Spectral gap of a quantum graph with seven vertices and 15 wires

The wires are AF, CD, EG of length 1; AC, AG, BC, CF, DG of length 2; BD, BE, DF, EF of length 3; AB, DE, FG of length 4. The Hamiltonian is −d²/dx², with ψ continuous and outgoing slopes that add up to zero at each vertex, so λ₁ = 0. Bound the gap λ₂. Which wire's length matters most?

Bounds are rounded outwards (lower ones down, upper ones up). Percentages and ratios come from the printed bounds.

No single cut disconnects the graph, so rearrangement compares it with a ring of the same length 37: λ₂ ≥ 4π²/1369 ≥ 0.0288.

From above, take ψ linear on each wire, with A = −1, B = 12, C = 3, D = 1, E = −4, F = −5, G = −6.

wire | ℓ | ∫ψ′² | ∫ψ | ∫ψ²
AB | 4 | 169/4 | 22 | 532/3
AC | 2 | 8 | 2 | 14/3
AF | 1 | 16 | −3 | 31/3
AG | 2 | 25/2 | −7 | 86/3
BC | 2 | 81/2 | 15 | 126
BD | 3 | 121/3 | 39/2 | 157
BE | 3 | 256/3 | 12 | 112
CD | 1 | 4 | 2 | 13/3
CF | 2 | 32 | −2 | 38/3
DE | 4 | 25/4 | −6 | 52/3
DF | 3 | 12 | −6 | 21
DG | 2 | 49/2 | −5 | 62/3
EF | 3 | 1/3 | −27/2 | 61
EG | 1 | 4 | −5 | 76/3
FG | 4 | 1/4 | −22 | 364/3
all | 37 | 1313/4 | 3 | 2699/3

With its mean removed, λ₂ ≤ (1313/4)/(2699/3 − 3²/37) = 145743/399344 ≤ 0.3650.

On all such functions, ∫ψ′² − 0.36∫ψ² has the diagonal (1.17, −0.02333, 1.66, 0.8567, 0.5967, 0.8567, 1.17) and the off-diagonals −1.06 for ℓ = 1, −0.62 for ℓ = 2, −0.5133 for ℓ = 3 and −0.49 for ℓ = 4. Of its pivots 1.17, −0.229, 4.72, 1.83, 0.879, 0.573, 0.113, one is negative, so these functions' gap exceeds 0.36. The rest of a general ψ vanishes at the vertices, adds its energy without a cross term, and costs at least π²/16. By Cauchy–Schwarz, 1/λ₂ ≤ 1/0.36 + 16/π², so λ₂ ≥ 0.2273. Dividing the wires into equal elements, the same two arguments give:

length | nodes | lower | upper | width/upper | time
1 | 29 | 0.2779 | 0.2861 | 2.9% | 2 ms
1/2 | 66 | 0.2791 | 0.2812 | 0.75% | 4 ms
1/4 | 140 | 0.27938 | 0.27989 | 0.18% | 10 ms
1/8 | 288 | 0.27945 | 0.27958 | 0.046% | 60 ms

On a wire of length ℓ, a solution of energy k² is fixed by its end values, which allows an exact count. The number of levels below k² is Σ⌊kℓ/π⌋ plus the number of negative Gaussian pivots of the vertex matrix with diagonal Σ cot kℓ and off-diagonals −1/sin kℓ.

Here every kℓ is below π, so only the pivots count.

k | pivots, A to G | count
0.52865 | 2.24, −0.682, 7.30, 3.06, 1.64, 1.28, 0.00041 | 1
0.52866 | 2.24, −0.682, 7.30, 3.06, 1.64, 1.28, −0.00048 | 2

The count alone gives 0.279470 ≤ λ₂ ≤ 0.279482, and its lower bound is 9.7 times the first one.

Shortening a wire cannot lower λ₂. Here each in turn loses a length of 1/2.

wire | trial ψ at its vertices | new λ₂ ≥ | new λ₂ ≤ | change of midpoint
BE | 12, −4 | 0.29408 | 0.29409 | +5.2%
AB | −1, 12 | 0.29552 | 0.29553 | +5.7%
BD | 12, 1 | 0.29168 | 0.29169 | +4.4%
BC | 12, 3 | 0.29322 | 0.29323 | +4.9%
CF | 3, −5 | 0.28455 | 0.28456 | +1.8%
DG | 1, −6 | 0.28385 | 0.28386 | +1.6%
DF | 1, −5 | 0.28125 | 0.28126 | +0.64%
AG | −1, −6 | 0.28385 | 0.28386 | +1.6%
DE | 1, −4 | 0.28105 | 0.28106 | +0.56%
AC | −1, 3 | 0.28019 | 0.28020 | +0.26%
AF | −1, −5 | 0.28843 | 0.28844 | +3.2%
CD | 3, 1 | 0.28135 | 0.28136 | +0.67%
EG | −4, −6 | 0.28281 | 0.28282 | +1.2%
EF | −4, −5 | 0.28262 | 0.28263 | +1.1%
FG | −5, −6 | 0.28813 | 0.28814 | +3.1%

Among these, the largest rise is 5.7%, for AB.